The monomer–dimer gas on a three-dimensional net with coordination 3, 5 and 6

The infinite net has sites A, B, C and D in each cell (r₁,r₂,r₃). The bonds are A–A(1,0,0), A–C, A–C(0,0,−1), A–D, A–D(1,0,−1), B–C(0,−1,0), B–D, B–D(0,0,−1), C–C(1,0,0), D–D(1,0,0) and their translates, where a bare letter means cell 0. Dimers cover bonds, no two sharing a site, with activity z = 1/2. Bound the pressure p = lim (ln Z)/N per site.

Bounds are rounded outwards (lower ones down, upper ones up). Gaps and percentages come from the printed numbers.

By Heilmann–Lieb the matching polynomial's roots are real, with squares x ≤ 4(6 − 1) = 20. So p is the mean of g(x) = ½ ln(1 + (1/2)x), whose derivatives alternate in sign. By Godsil, ⟨xᵏ⟩ counts closed walks of length 2k on the tree of self-avoiding paths.

From A, the paths of 1, 2, … steps number 6, 28, 114, 456, 1886, and the closed walks of 2, 4, … steps 6, 6² + 4×5 + 2×4 = 64, 6³ + 2×6×28 + 4×5² + 2×4² + 114 = 798, then 10722 and 150642.
From B, the paths of 1, 2, … steps number 3, 14, 62, 266, 1108, and the closed walks of 2, 4, … steps 3, 3² + 4 + 2×5 = 23, 3³ + 2×3×14 + 4² + 2×5² + 62 = 239, then 2877 and 37685.
From C, the paths of 1, 2, … steps number 5, 20, 90, 382, 1556, and the closed walks of 2, 4, … steps 5, 5² + 2×5 + 2 + 2×4 = 45, 5³ + 2×5×20 + 2×5² + 2² + 2×4² + 90 = 501, then 6251 and 83615.
From D, the paths of 1, 2, … steps number 6, 24, 102, 428, 1740, and the closed walks of 2, 4, … steps 6, 6² + 4×5 + 2×2 = 60, 6³ + 2×6×24 + 4×5² + 2×2² + 102 = 714, then 9302 and 128048.
With four rings of 4 bonds per cell, the mean first departs from that on the tree of all non-reversing paths at k = 4: 7296 − 8×4/4 = 7288.

For k = 0, 1, …, the moments mₖ = ⟨xᵏ⟩ begin 1, 5, 48, 563, 7288, 199995/2, 1425240, 41722495/2. The means of (20 − x)xᵏ begin 15, 52, 397, 3972, 91525/2, 574710.

A Gauss, Radau or Lobatto rule replaces the spectrum by a few weighted nodes with the same moments up to order K, fixing none, one or both ends of x's range as nodes. The others are the roots of a polynomial that is orthogonal under the weight which vanishes at those ends. The rule integrates a Hermite interpolant of g, whose remainder has one sign, so rules with a node at 0 give lower bounds and the others upper bounds.
K = 1: Lobatto gives (3/4) g(0) + (1/4) g(20), so p ≥ 0.299.
   Gauss gives g(5), so p ≤ 0.627.
K = 2: Radau gives (23/48) g(0) + (25/48) g(48/5), so p ≥ 0.457.
   Radau gives (225/248) g(52/15) + (23/248) g(20) ≈ 0.4561 + 0.1112, so p ≤ 0.568.
K = 3: Lobatto gives 0.4094 g(0) + 0.55082 g(397/52) + 0.039736 g(20) ≈ 0 + 0.4330 + 0.0476, so p ≥ 0.480.
   Gauss, from the roots of 23x² − 323x + 511, gives 0.69423 g(1.8172) + 0.3058 g(12.23) ≈ 0.2244 + 0.3000, so p ≤ 0.525.
K = 4: Radau, from the roots of 511x² − 9416x + 32855, gives 0.3136 g(0) + 0.4891 g(4.676) + 0.1973 g(13.75) ≈ 0 + 0.2948 + 0.2036, so p ≥ 0.498.
   Radau, from the roots of 3251x² − 38936x + 48935, gives 0.6270 g(1.427) + 0.3549 g(10.55) + 0.01806 g(20) ≈ 0.169 + 0.326 + 0.022, so p ≤ 0.517.
K = 5: Lobatto, from the roots of 97870x² − 1605532x + 4781857, gives 0.2833 g(0) + 0.4679 g(3.911) + 0.2406 g(12.49) + 0.008226 g(20) ≈ 0 + 0.2535 + 0.2382 + 0.0099, so p ≥ 0.5016.
   Gauss, from the roots of 20606x³ − 467223x² + 2554017x − 1944559, gives 0.5084 g(0.9053) + 0.35325 g(7.1118) + 0.13833 g(14.657) ≈ 0.09492 + 0.26784 + 0.14661, so p ≤ 0.5094.

Gaps are relative to the last row's midpoint, p ≈ 0.506, and some odd K are skipped.
K | p ≥ | p ≤ | gap/p
6 | 0.5046 | 0.5081 | 0.69%
7 | 0.5052 | 0.5068 | 0.32%
8 | 0.50579 | 0.50650 | 0.14%
10 | 0.50603 | 0.50618 | 0.030%
12 | 0.506080 | 0.506114 | 0.0067%
These rules and 12 exact moments took 5 s. The Mayer series begins 5/4 − 3 + 563/48 − 911/16 ≈ −46.96, with growing terms. At K = 8, knowing only x ≤ 40 gives p ≤ 0.50663, and having no ceiling p ≤ 0.50675, which multiply the gap by 1.2 and 1.4.

The covered share of the sites is ρ = ⟨zx/(1 + zx)⟩. Its derivatives in x alternate too, and the rules without the top node are Padé approximants. These are the first few.
ρ ≤ 5z/(1 + 5z) ≤ 0.7143
ρ ≥ 25z/(5 + 48z) ≥ 0.4310
ρ ≤ (115z + 511z²)/(23 + 323z + 511z²) ≤ 0.5933
ρ ≥ (2555z + 22552z²)/(511 + 9416z + 32855z²) ≥ 0.5148
ρ ≤ (103030z + 1347027z² + 1944559z³)/(20606 + 467223z + 2554017z² + 1944559z³) ≤ 0.5559
K = 12 gives 0.54217 ≤ ρ ≤ 0.54246. The Bethe approximation, which ignores rings, gives p ≈ 0.50598, and that lies 0.020% of p below the lower bound.